Bounds on ground-state correlations in the spinless t–V model on the square lattice with diagonal bonds at n = 3/8

Spinless fermions move on an infinite two-dimensional lattice. The bond vectors, in the lattice basis, are of two types:
  α (sides): (1,0), (0,1), with t = 1, V = 2
  β (diagonals): (1,1), (1,−1), with t = −0.3, V = 0.6
Each site has eight bonds.

  H = Σ_bonds [−t T_ij + V n_i n_j],

with T_ij = c†_i c_j + h.c. and n_i = c†_i c_i. There are n = 3/8 fermions per site, and e is the ground-state energy per site. What can be proved about ⟨n(00) n(11)⟩ and ⟨T(00,11)⟩ and about other local means, in any ground state averaged over the translations and point symmetries of H? Sites are named by position, so 10 is the site at (1,0).

Bounds and proved ranges are rounded outwards (lower ends down, upper ends up), and a tiny safety margin can shift even round values. Percentages and ratios come from the printed numbers.

The state's expectation values (moments) have the given density, and obey four more kinds of constraint. Minimizing and maximizing a mean over all symmetric moments that do so is a semidefinite program, whose dual certifies the range.

Positivity: ⟨O†O⟩ ≥ 0 for every O on one bond, and for all linear combinations of the following. Operators are taken from windows: those of radius 0 to 3, counted in bonds, around the sites 00 01 10 11 hold 4, 16, 36 and 64 sites. The largest supplies c_i. That of radius 1 supplies n_i; c†_i c_j; c_i c_j; ñ_i c_j. Here a pair i, j is a bond; ñ_i = n_i − ½. Adjoints are included. Positivity is also imposed for all O on the sites 01 02 10 11 12 20 21. These involve 779 moments and give e ≥ −0.280.

Energy: a ground state lies below every trial state. Uncorrelated sites, filled at random, have energy 0.73125. A Hartree–Fock state in a doubled cell (densities that differ by up to 0.28 on equivalent sites) gives e ≤ −0.134. Separate strips holding 17/20 of the bonds, in matrix-product states of bond dimension 120, give e ≤ −0.163. So the moments' energy is held below −0.163.

Stationarity: ⟨[H, O]⟩ = 0 for every number-conserving O. A search among O of low degree gave two independent equations with no new moments.

Stability: the state is a ground state of H − μN for some chemical potential μ, so ⟨O†[H − μN, O]⟩ ≥ 0. This is imposed for linear combinations of one-site operators from the window of radius 1. Since μ is unknown, they have to conserve N. For Hermitian O it is the sum rule ⟨[O, [H, O]]⟩ ≥ 0:
  O = n(00) gives 4⟨T(00,01)⟩ − 1.2⟨T(00,11)⟩ ≥ 0.

The table has the proved ranges as constraints are added, and then as some are weakened again.
constraints | ⟨n(00) n(11)⟩ | ⟨T(00,11)⟩ | seconds
single bonds and energy | 0.000 to 0.376 | −0.751 to 0.751 | <0.1
positivity and energy | 0.063 to 0.239 | −0.129 to 0.181 | 14
+ stationarity | 0.068 to 0.227 | −0.128 to 0.181 | 14
+ stability | 0.068 to 0.227 | −0.128 to 0.181 | 13
all four, with the mean-field ceiling −0.134 | 0.057 to 0.236 | −0.160 to 0.193 | 13
no energy ceiling | 0.000 to 0.376 | −0.406 to 0.348 | 10
no energy ceiling and no stability | 0.000 to 0.376 | −0.406 to 0.406 | 10
For ⟨n(00) n(11)⟩, stationarity narrows the range by 10%. With no ceiling it is 2.4 times as wide. For ⟨T(00,11)⟩, stationarity narrows the range hardly at all. With no ceiling it is 2.4 times as wide, and there stability cuts 7.1% of the range.

With all constraints, the proved ranges are these, beside uncertified values.
mean | bonds apart | proved range | best trial state | mean field
⟨T(00,11)⟩ | 1 | −0.128 to 0.181 | 0.070 | 0.063
⟨T(00,01)⟩ | 1 | 0.233 to 0.396 | 0.331 | 0.359
⟨T(00,20)⟩ | 2 | −0.147 to 0.272 | 0.036 | 0.102
⟨T(00,21)⟩ | 2 | −0.184 to 0.060 | −0.054 | −0.075
⟨T(00,22)⟩ | 2 | −0.236 to 0.203 | −0.036 | −0.081
⟨n(00) n(11)⟩ | 1 | 0.068 to 0.227 | 0.163 | 0.157
⟨n(00) n(01)⟩ | 1 | 0.022 to 0.106 | 0.065 | 0.089
⟨n(00) n(21)⟩ | 2 | 0.039 to 0.225 | 0.133 | 0.120
⟨n(00) n(20)⟩ | 2 | 0.046 to 0.282 | 0.155 | 0.156
⟨n(00) n(22)⟩ | 2 | 0.000 to 0.307 | 0.139 | 0.158

The ranges exclude none of the mean-field values. The energy itself is known to 13% of the 0.894 gained over the uncorrelated sites: −0.280 ≤ e ≤ −0.163.